Rydberg blockade on a triangulated polyhedron with 11 vertices, at detuning Δ = 0

Among 11 atoms, the blockaded pairs are the path 1–2–…–11, 1–3, 1–4, 2–4, 2–6, 2–7, 3–5, 3–6, 4–7, 5–7, 5–8, 5–11, 6–9, 6–11, 7–9, 8–10, 8–11, 9–11. No such pair may be doubly excited. In units of half the Rabi frequency, H = −Σ σˣᵢ − Δk on the allowed configurations, where k counts excited atoms and Δ = 0. Bound the lowest energy E₀.

Bounds, including those on Hψ/ψ, ⟨k⟩ and the cliques' levels, are rounded outwards (lower ones down, upper ones up). Widths come from the printed bounds.

Keeping the blockade only inside the cliques {1,2,3,4}, {5,6,7}, {8,9,10,11} enlarges the space, which can only lower the energy. Each clique is then a superatom whose drive grows as √size, with lowest level −√4 = −2 and −√3 > −1.733, so E₀ ≥ −2×2 − 1.733 = −5.733.

Off-diagonal elements are ≤ 0, so E₀ ≥ min Hψ/ψ for any ψ > 0 (Barta). The N(k) configurations with k excitations leave at most F(k) atoms free to be excited. Take ψ = 0.52ᵏ. Then Hψ/ψ (last column) is lowest for an excited set that leaves the most free:
k | N | such a set | its free atoms | F | −k/0.52 − 0.52F ≥
0 | 1 | {} | {1…11} | 11 | −5.72
1 | 11 | {1} | {5…11} | 7 | −5.57
2 | 28 | {1,10} | {5,6,7} | 3 | −5.41
3 | 12 | {1,5,9} | {} | 0 | −5.77
So this ψ gives E₀ ≥ −5.77. From above, ψ = 0.5ᵏ weights the rows by N×0.25ᵏ ≈ 1, 2.75, 1.75, 0.188. The unrounded weights give ⟨k⟩ ≥ 1.1978, so E₀ ≤ −(2/0.5)⟨k⟩ ≤ −4.79.

Now let ψ be any function of k. Barta gives E₀ ≥ −5.55 if every ratio r(k) = ψ(k+1)/ψ(k) has F(k)r(k) ≤ 5.55 − k/r(k−1). Rounding each down:
  r(0) = 5.55/11 → 0.5045
  r(1) = (5.55 − 1/0.5045)/7 → 0.5096
  r(2) = (5.55 − 2/0.5096)/3 → 0.5417
and finally 5.55 − 3/0.5417 ≈ 0.012 ≥ 0. This is a tridiagonal eigenproblem with squared off-diagonals (k+1)F(k) = 11, 14, 9. Rayleigh's upper bound replaces F(k) by its mean (k+1)N(k+1)/N(k), giving 11, 2²×28/11 ≈ 10.2, 3²×12/28 ≈ 3.86.

Or each excited atom brings its own factor:
atoms | neighbours | factor | true occupation ≈
1, 10 | 1: {2,3,4} | 0.5 | 0.21
2, 3, 4, 8, 9, 11 | 2: {1,3,4,6,7} | 0.5 | 0.08
5, 6, 7 | 5: {3,4,6,7,8,11} | 0.58 | 0.10
Of the 52 configurations, none is worse than the first of these three:
  none excited, all free: −8×0.5 − 3×0.58 ≥ −5.740
  {1} excited, {5…11} free: −1/0.5 − 3×0.58 − 4×0.5 ≥ −5.740
  {1,10} excited, {5,6,7} free: −2/0.5 − 3×0.58 ≥ −5.740
So E₀ ≥ −5.740, against −5.77 with one factor.

Barta's and Rayleigh's bounds, each optimized separately, with parameters counted after symmetry and widths relative to the 4.8751 that driving provably gains:
  ψ(k), from the two tridiagonal eigenvalues (3 parameters): [−5.5484, −4.8177], 15%
  a factor per excited atom (3 parameters): [−5.7321, −4.8457], 18%
  × a function of k (5 parameters): [−5.3075, −4.8591], 9.2%
  × a factor per free atom (7 parameters): [−4.9430, −4.8743], 1.4%
  × second-neighbour pair factors (10 parameters): [−4.8871, −4.8750], 0.25%
  eigenvector (all 52 configurations): [−4.8752, −4.8751]

Eigenvectors also give E₀ ≥ −4.5832 at Δ = −0.25 and −5.1937 at 0.25. By concavity in Δ, the ground state's ⟨k⟩ lies between 4(4.8751 − 4.5832) = 1.1676 and 4(5.1937 − 4.8751) = 1.2744.